Bounds from closed walks for the attractive Hubbard model on the square lattice of plaquettes at n = 1

Spin-½ electrons move on an infinite two-dimensional lattice with sites A, B, C and D in each cell. Each cell's bonds, with the far end's cell offset in brackets, are of two types:
  α (in plaquettes): A–B, A–C, B–D, C–D, with t = 1
  β (between plaquettes): B–A(1,0), D–C(1,0), C–A(0,1), D–B(0,1), with t = 0.3
Each site has four bonds.

  H = −Σ_bonds t T_ij + Σ_sites U d_i,

with T_ij = Σ_σ (c†_iσ c_jσ + h.c.), n_i = n_i↑ + n_i↓ and d_i = n_i↑ n_i↓. Here U = −4. There is n = 1 electron per site, and e is the ground-state energy per site. What do closed walks prove about e and ⟨d⟩?

Bounds are rounded outwards (lower ones down, upper ones up). Gaps come from the printed bounds, as does the percentage after “at least”, which is rounded down.

The Langer–Mattis bound. The lattice is bipartite, with A and D on one side and B and C on the other, so averaging over particle–hole conjugation makes every ⟨n_iσ⟩ = ½. Then b_iσ = (2n_i,−σ − 1)c_iσ has {b, b†} = 1 and ⟨{c, b†}⟩ = 0, so c and b obey Pauli's principle as two orbitals would. Since d = (c†b + b†c)/4 + n_σ/2, H is quadratic in them apart from U/4 per site, and a level ε of the hopping matrix gives the block [[ε, −0.5], [−0.5, 0]] for each spin. Filling the negative levels gives
  e ≥ −1 − avg √(ε² + 1),
where avg is the mean over that matrix's spectrum. The Fermi sea in a staggered potential ±Δ, averaged over its sign, has ⟨d_i⟩ = ¼ + m_i², m_i being its staggered shift of ⟨n_i↑⟩. With |U|m² ≥ 2Δm − Δ²/|U|,
  e ≤ −1 + Δ²/4 − avg √(ε² + Δ²).

At wave vector k the levels solve ε⁴ − (4.36 + 1.2 cos k₁ + 1.2 cos k₂)ε² + 0.36 + 0.18 cos 2k₁ − 0.36 cos(k₁ + k₂) − 0.36 cos(k₁ − k₂) + 0.18 cos 2k₂ = 0. Let w count the walks of j steps to each site, weighted by the product of their t. Then Σw², averaged over the start, is M_2j = avg ε^2j.
  From A (and likewise B, C and D), by j:
    1: 1 on B, C; 0.3 on B(−1,0), C(0,−1). Σw² = 2.18.
    2: 2.18 on A; 2 on D; 0.6 on D(−1,0), D(0,−1); 0.3 on A(−1,0), A(0,−1), A(0,1), A(1,0); 0.18 on D(−1,−1). Σw² = 9.8648.
    3: 4.45 on B, C; 1.608 on B(−1,0), C(0,−1); 0.9 on C(−1,0), B(0,−1), B(0,1), C(1,0); 0.3 on C(0,1), B(1,0); 0.27 on B(−1,−1), C(−1,−1), B(−1,1), C(1,−1); 0.09 on B(−2,0), C(0,−2). Σw² = 48.504128.
    4: 9.8648 on A; 9.44 on D; 3.924 on D(−1,0), D(0,−1); 2.616 on 4 sites; 1.5048 on D(−1,−1); 1.2 on D(0,1), D(1,0); 0.54 on 4 sites; 0.36 on 4 sites; 0.108 on D(−2,−1), D(−1,−2); 0.09 on 4 sites. Σw² ≈ 251.48.
    5: 21.2668 on B, C; 9.95088 on B(−1,0), C(0,−1); 6.81 on 4 sites; 3.951 on C(0,1), B(1,0); 2.862 on 4 sites; 1.2672 on B(−2,0), C(0,−2); 0.9 on 4 sites; 0.45 on 4 sites; 0.27 on 4 sites; 0.135 on 4 sites; 0.09 on C(0,2), B(2,0); 0.027 on B(−3,0), C(0,−3). Σw² ≈ 1359.7.
Carried on to j = 6, this gives M_2 = 2.18, M_4 = 9.8648, M_6 = 48.504128, M_8 ≈ 251.48, M_10 ≈ 1359.7 and M_12 ≈ 7601.6. Numbers marked ≈ are rounded from exact fractions, which the later steps use.

In x = ε², the square root has negative even derivatives and positive odd ones. So Gauss's quadrature overestimates its mean, and Radau's, with an extra node at x = 0, underestimates it.
  One Gauss node, at M_2: e ≥ −1 − √(2.18 + 1) ≥ −2.7833.
  One Radau node, at M_4/M_2 ≈ 4.5251 with weight M_2²/M_4 ≈ 0.48175, and Δ = 1.6: −1 + 0.64 − (0.51825) × 1.6 − (0.48175)√(4.5251 + 2.56) gives e ≤ −2.4715.
More nodes are zeros of the orthogonal polynomials P_(j+1) = εP_j − a_j P_(j−1), with a_j = 2.18, 12781/5450, ≈0.75592, ≈2.9979, ≈1.3508, ≈1.2667. An equation with ≈ has rounded coefficients, and the nodes solve the exact one. Each sum is of weight × square root, and its bound is certified from unrounded values.
  Gauss, to M_6: x² − 5.2811x + 1.6479 ≈ 0 at 0.33304 and 4.94801; 0.59979 × 1.15457 + 0.40021 × 2.43885 ≈ 1.66855, so e ≥ −2.6686.
  Radau, to M_8, Δ = 1.6: x² − 8.2789x + 15.214 ≈ 0 at 2.75329 and 5.52564; 0.46211 × 1.60000 + 0.28574 × 2.30506 + 0.25215 × 2.84353 ≈ 2.11502, so e ≤ −2.4750.
  Gauss, to M_10: x³ − 9.6298x² + 22.348x − 2.2261 ≈ 0 at 0.10424, 3.60981 and 5.91573; 0.51313 × 1.05083 + 0.32685 × 2.14705 + 0.16002 × 2.62978 ≈ 1.66179, so e ≥ −2.6618.
  Radau, to M_12, Δ = 1.6: x³ − 10.896x² + 32.834x − 21.497 ≈ 0 at 0.90276, 3.92164 and 6.07205; 0.41426 × 1.60000 + 0.12985 × 1.86085 + 0.32803 × 2.54591 + 0.12786 × 2.93804 ≈ 2.11524, so e ≤ −2.4752.
Walks of 16 or 24 steps give −2.6615 ≤ e ≤ −2.4752, and of 32 steps give −2.6614 ≤ e ≤ −2.4752, in <0.1 s. By Radau's rule the lower formula is at most −2.6613.

Anderson's bound instead spreads one cell of H − μN over equivalent terms of an operator h on the sites A00 B00 C00 D00 B01 C10, numbered from 1, and takes its lowest level over all particle numbers. Sites are named by position, so B10 is site B of cell (1,0). The best weights, at μ = −2, round to
  h = −1.32(T_12 + T_13)/2 − 2.68(T_24 + T_34)/2 − 1.2(T_45 + T_46)/2 − 2.28 d_1 − 3.71(d_2 + d_3)/2 − 9.97 d_4 − 0.04(d_5 + d_6)/2 + 1.14 n_1 + 1.85(n_2 + n_3)/2 + 4.99 n_4 + 0.02(n_5 + n_6)/2.
With 0, 1, 2, … electrons the lowest levels are about 0.00, −0.49, −2.17, −2.23, −2.538, −2.531, −2.543, −2.538, −2.545, −2.23, −2.18, −0.49, 0.00. The proved minimum gives e ≥ [−2.5448 − 2 × 4]/4 = −2.6362. A separate certificate, not shown, has less rounded coefficients, and its own minimum over all particle numbers gives −2.6354.
Below, U varies, and the best bounds' gap is relative to U/2 minus the upper bound.
U | Langer–Mattis | cluster | upper bound | gap
−1 | −1.4657 | −1.5764 | −1.4041 | 6.8%
−2 | −1.8415 | −1.8985 | −1.7195 | 17%
−4 | −2.6614 | −2.6354 | −2.4752 | 34%
−8 | −4.4451 | −4.3720 | −4.2625 | 42%
−16 | −8.2558 | −8.1954 | −8.1349 | 45%
The cluster is better at U = −4, −8 and −16. At large |U| the two formulas tend to U/2 − 4.36/|U| and U/2 − 2.18/|U|.

At U = −4, a matrix-product state of bond dimension 120 on independent strips improves the upper bound to −2.5361, so at least 32% of the gap between the two 32-step bounds lies on the upper side. Thus −2.6354 ≤ e ≤ −2.5361. The lower bound comes from the separate certificate for the cluster. Since e is concave in U with slope ⟨d⟩, the chord to U = −1 gives ⟨d⟩ ≥ (−1.4657 + 2.5361)/3 ≥ 0.356, and that to U = −8 gives ⟨d⟩ ≤ (−2.5361 + 4.3720)/4 ≤ 0.459. Uncertified, the lower formula's slope is 0.426, and the best trial state has 0.426.